A donor near a hard surface in a strong magnetic field

A unit charge sits at the origin, and the electron is kept to −0.25 < z by a hard wall, with no image forces. In effective atomic units the nonrelativistic electron has H = ½(p + A)² − 500 − 1/r, with A = 500(−y, x, 0), so B = 1000, and the lowest Landau level is at 0. In the 3D continuum, enclose E, the second level with L_z = −1.

Bounds, including those on constants and percentages, are rounded outwards (lower ones down, upper ones up), as are the least and greatest depths. Gaps and percentages come from the printed numbers.

The Landau level n costs 1000n. Let Vₙ(z) be the attraction's element between levels 0 and n. A unit charge at the origin has V₀ = √500·[(1 − 2ζ²)g + 2ζ]/2, with ζ = √500·|z| and g = √π exp(ζ²) erfc ζ. That peaks at ½√(500π) ≤ 19.9, where (Vₙ/V₀)² = 1/8, 3/64 and 25/1024 for n = 1, 2, 3, and falls as 1/|z| − 0.002/|z|³. On n ≥ 1, a computed matrix norm gives 1/r ≤ 0.73n√B, so the attraction uses at most 0.73/√1000 ≤ 0.024 of those levels' cost. Completing the square on them puts E between the second levels of the 1D wells V₀ and
  W = V₀ + Y/0.976,  Y = Σ Vₙχₙ over all n ≥ 1.
Freezing z gives χₙ = Vₙ/(1000n), and Schur's test allows the smoothed χₙ = (1000n + ½p_z²)⁻¹Vₙ, taken on the whole line. The table's Y is summed from unrounded Vₙ.
z | axial attraction | V₀ | V₁ | V₂ | frozen Y | smoothed Y
0 | ∞ | 19.8 | 7.01 | 4.3 | 0.066 | 0.048
0.015 | 66.7 | 18.4 | 5.74 | 3.1 | 0.040 | 0.034
0.03 | 33.3 | 16.1 | 4.01 | 1.8 | 0.018 | 0.018
0.06 | 16.7 | 12.0 | 1.87 | 0.58 | 0.0037 | 0.0045
0.12 | 8.33 | 7.43 | 0.509 | 0.078 | 2.6e-4 | 3.4e-4
0.3 | 3.33 | 3.26 | 0.0477 | 0.0017 | 2.3e-6 | 2.4e-6
1.2 | 0.833 | 0.832 | 8.13e-4 | 2.1e-6 | 6.6e-10 | 6.6e-10

The nodes of u″ = −q²u, q² = 2(depth + ε), count the levels below ε. Take ε = −0.41 with the frozen W's greatest depth in each step, and ε = −0.139 with V₀'s least. Start from u(−0.25) = 0, and carry q and u′/u unrounded.
z | greatest | q | final u′/u | least | q | final u′/u
−0.25 to −0.07 | 11 | 4.60 | 4.22 | 3.88 | 2.74 | 5.10
−0.07 to −0.02 | 17.7 | 5.88 | 2.01 | 10.9 | 4.64 | 3.18
−0.02 to 0.03 | 19.9 | 6.24 | −0.00822 | 16 | 5.63 | 1.33
0.03 to 0.08 | 16.1 | 5.60 | −1.62 | 10 | 4.44 | 0.308
0.08 to 0.15 | 10.1 | 4.40 | −3.42 | 6.15 | 3.47 | −0.539
0.15 to 0.3 | 6.18 | 3.40 | −12.2 | 3.26 | 2.50 | −1.66
0.3 to 0.9 | 3.28 | 2.40 | 0.814 (after a node) | 1.1 | 1.39 | 10.1 (after a node)
0.9 to 1.3 | 1.11 | 1.18 | 0.154 | 0.767 | 1.12 | 1.79
1.3 to 1.6 | 0.77 | 0.849 | −0.0637 | 0.624 | 0.985 | 0.960
1.6 to 2 | 0.627 | 0.659 | −0.248 | 0.498 | 0.847 | 0.473
2 to 2.5 | 0.501 | 0.427 | −0.389 | 0.399 | 0.721 | 0.161
2.5 to 3 | 0.401 | 0.134i | −0.472 | 0.332 | 0.621 | −0.0356
3 to 3.6 | 0.334 | 0.390i | −0.530 | 0.276 | 0.523 | −0.210
3.6 to 4.9 | 0.278 | 0.514i | −0.579 | 0.203 | 0.358 | −0.553
Beyond 4.9 the depths 0.205 and 0 add a node if u′/u < −0.640 and −0.527. With 1 and 2 nodes, −0.41 ≤ E ≤ −0.139.

With fine steps, and χ₁ to χ_N smoothed and used in the trial f(z)(|0⟩ + Σχₙ|n⟩):
N | lower | upper | gap/binding | seconds
0 | −0.24424 | −0.24406 | 0.074% | 0.3
1 | −0.244225 | −0.244160 | 0.027% | 0.3
3 | −0.244223 | −0.244176 | 0.019% | 0.3
10 | −0.244222 | −0.244179 | 0.018% | 0.3
40 | −0.244222 | −0.244179 | 0.018% | 0.3
Relative gaps use the electron's binding energy at the best upper bound, 0.244179. The adiabatic approximation, which keeps V₀ alone, has its level between −0.244107 and −0.244069. So the fine steps account for a gap of at most 0.016%, and that approximation misses between 0.029% and 0.063% of the binding.

The adiabatic state has ⟨V₀⟩ ≈ 0.531, ⟨z⟩ ≈ 3.1 and √⟨z²⟩ ≈ 3.39 (uncertified), and rms distance from the axis √(4/1000) ≈ 0.0632.

Varying L_z:
L_z | lower | upper
0 | −0.280308 | −0.280238
−1 | −0.244222 | −0.244179
−2 | −0.225874 | −0.225837
−3 | −0.214010 | −0.213976
−4 | −0.205446 | −0.205414
−5 | −0.198850 | −0.198819